Freezing one spin at a time: a lower bound for a 10-site piece of the square lattice in the attractive Hubbard model

The sites, with one orbital each, lie on a square grid:

 1   2   3
 4   5   6   7
 8   9  10

The 13 nearest-neighbour bonds are 1–2–3, 4–5–6–7, 8–9–10, 1–4, 2–5, 3–6, 4–8, 5–9 and 6–10. The Hamiltonian is H = −Σ tᵢⱼhᵢⱼ + U Σ nᵢ↑nᵢ↓, where hᵢⱼ = Σσ (c†ᵢσ cⱼσ + h.c.) hops along a bond. The hopping tᵢⱼ is 0.3 on the diagonals 1–5, 2–4, 2–6, 3–5, 3–7, 4–9, 5–8, 5–10, 6–9 and 7–10, and 1 on the other bonds, with U = −4.

We bound E₀, the lowest energy of this finite lattice model with eight electrons, from below using only 10×10 matrices.

Bounds are rounded outwards (lower ones down, upper ones up), unless marked “about”. Gaps and percentages come from the printed numbers.

The one-electron levels are −3.508, −1.713, −1.414, −0.066, 0, 0.600, 0.939, 1.414, 1.497 and 2.252, so eight free electrons close a shell below a gap of 0.066. Minimizing the one-body part and the interaction separately gives about −29.40. From above, the best determinant found gives −21.667 and a Lanczos vector of spin 0 over 44,100 determinants gives E₀ ≤ −22.833, a correlation energy of 1.166.

Every multiplet has a state with four electrons of each spin. Write H = H↑ + H↓, where H↑ has the up spins' one-body terms and half of the interaction. The down electrons don't move in H↑ (a Falicov–Kimball model), so its minimum is found by freezing them on four sites, lowering those by 2, and filling the lowest four levels. H↓ has the same minimum. There are 210 patterns, in 116 symmetry classes, and all were bounded in interval arithmetic in <0.01 s. These are the lowest eight and the highest two. A bond is cut if just one of its ends holds a frozen electron.

frozen on | equivalent patterns | nearest-neighbour bonds cut | moving electrons there | energy ≥
{2, 4, 6, 9} | 1 | 13 | 3.13 | −11.8516
{2, 4, 7, 9} | 1 | 10 | 3.00 | −11.7969
{1, 3, 8, 10} | 1 | 8 | 2.98 | −11.7853
{3, 4, 7, 9} | 2 | 9 | 2.99 | −11.6745
{1, 3, 7, 9} | 2 | 8 | 2.99 | −11.6735
{1, 3, 6, 8} | 2 | 8 | 2.96 | −11.6381
{1, 3, 6, 9} | 2 | 9 | 2.99 | −11.5779
{2, 3, 8, 10} | 2 | 7 | 2.92 | −11.5773
{3, 5, 6, 10} | 1 | 6 | 2.97 | −10.9692
{2, 3, 5, 9} | 2 | 6 | 2.77 | −10.9402

With {2, 4, 6, 9} frozen, the filled levels are −4.666, −2.933, −2.732 and −1.521, and the next is 0.000. No pattern cuts more than its 13 bonds. Before rounding, the filled levels add up to the table's first energy, so E₀ ≥ 2×(−11.8516) = −23.7032. That closes 87% of the distance from −29.40 to the upper bound and leaves 75% of the correlation energy.

Nothing yet makes the frozen and the moving electrons share one density, as the two spins do at Sᶻ = 0 in any multiplet. Adding Σ wᵢ(nᵢ↑ − nᵢ↓) to H↑ and subtracting it from H↓ leaves H unchanged, and keeps the halves mirror images. A moving electron now pays wᵢ and a frozen one −wᵢ. The table gives mean densities per spin and site for the pattern above, each rounded on its own, and tuned values of w, with w₁ = 0.

equivalent sites | frozen | moving | trial state | w
1, 8 | 0 | 0.14 | 0.41 | 0
2, 9 | 1 | 0.80 | 0.44 | −0.05
3, 10 | 0 | 0.14 | 0.39 | 0.05
4 | 1 | 0.81 | 0.42 | −0.08
5 | 0 | 0.16 | 0.23 | 0.41
6 | 1 | 0.72 | 0.40 | 0.15
7 | 0 | 0.13 | 0.46 | 0.41

lowest patterns now | bonds cut | filled levels' sum ≥ | Σw over the pattern | energy ≥
{1, 3, 8, 10} | 8 | −11.6360 | 0.1 | −11.7360
{1, 3, 5, 7} | 9 | −10.8650 | 0.87 | −11.7350
{1, 5, 7, 8} | 9 | −10.9139 | 0.82 | −11.7339
{2, 4, 6, 9} | 13 | −11.7629 | −0.03 | −11.7329
{2, 4, 7, 9} | 10 | −11.5013 | 0.23 | −11.7313
{1, 3, 5, 10} | 10 | −11.1640 | 0.51 | −11.6740

So E₀ ≥ 2×(−11.7360) = −23.4720, and the gap shrinks by 27%, to 55% of the correlation energy. For other U and electron numbers N the same steps give:

U | N | a lowest pattern at w = 0 | bonds cut | E₀ ≥ | with tuned w | E₀ ≤ (determinant)
0.5 | 8 | {1, 3, 5, 10} | 10 | −12.822 | −12.755 | −12.606
2 | 8 | {2, 4, 5, 7} | 7 | −11.388 | −11.254 | −10.485
4 | 8 | {2, 5, 7, 9} | 7 | −10.058 | −9.861 | −8.073
8 | 8 | {2, 5, 7, 9} | 7 | −8.554 | −8.348 | −5.723
16 | 8 | {2, 3, 9, 10} | 6 | −7.308 | −7.192 | −4.270
−4 | 2 | {5} | 4 | −8.358 | −7.958 | −7.603
−4 | 4 | {4, 6} | 7 | −14.302 | −13.793 | −12.744
−4 | 6 | {2, 6, 9} | 10 | −19.444 | −19.085 | −17.369
−4 | 10 | {1, 3, 7, 8, 10} | 9 | −27.595 | −27.166 | −25.374
−4 | 12 | {1, 3, 5, 7, 8, 10} | 13 | −31.337 | −30.687 | −29.421
−4 | 14 | {1, 3, 4, 5, 7, 8, 10} | 10 | −33.770 | −33.302 | −32.178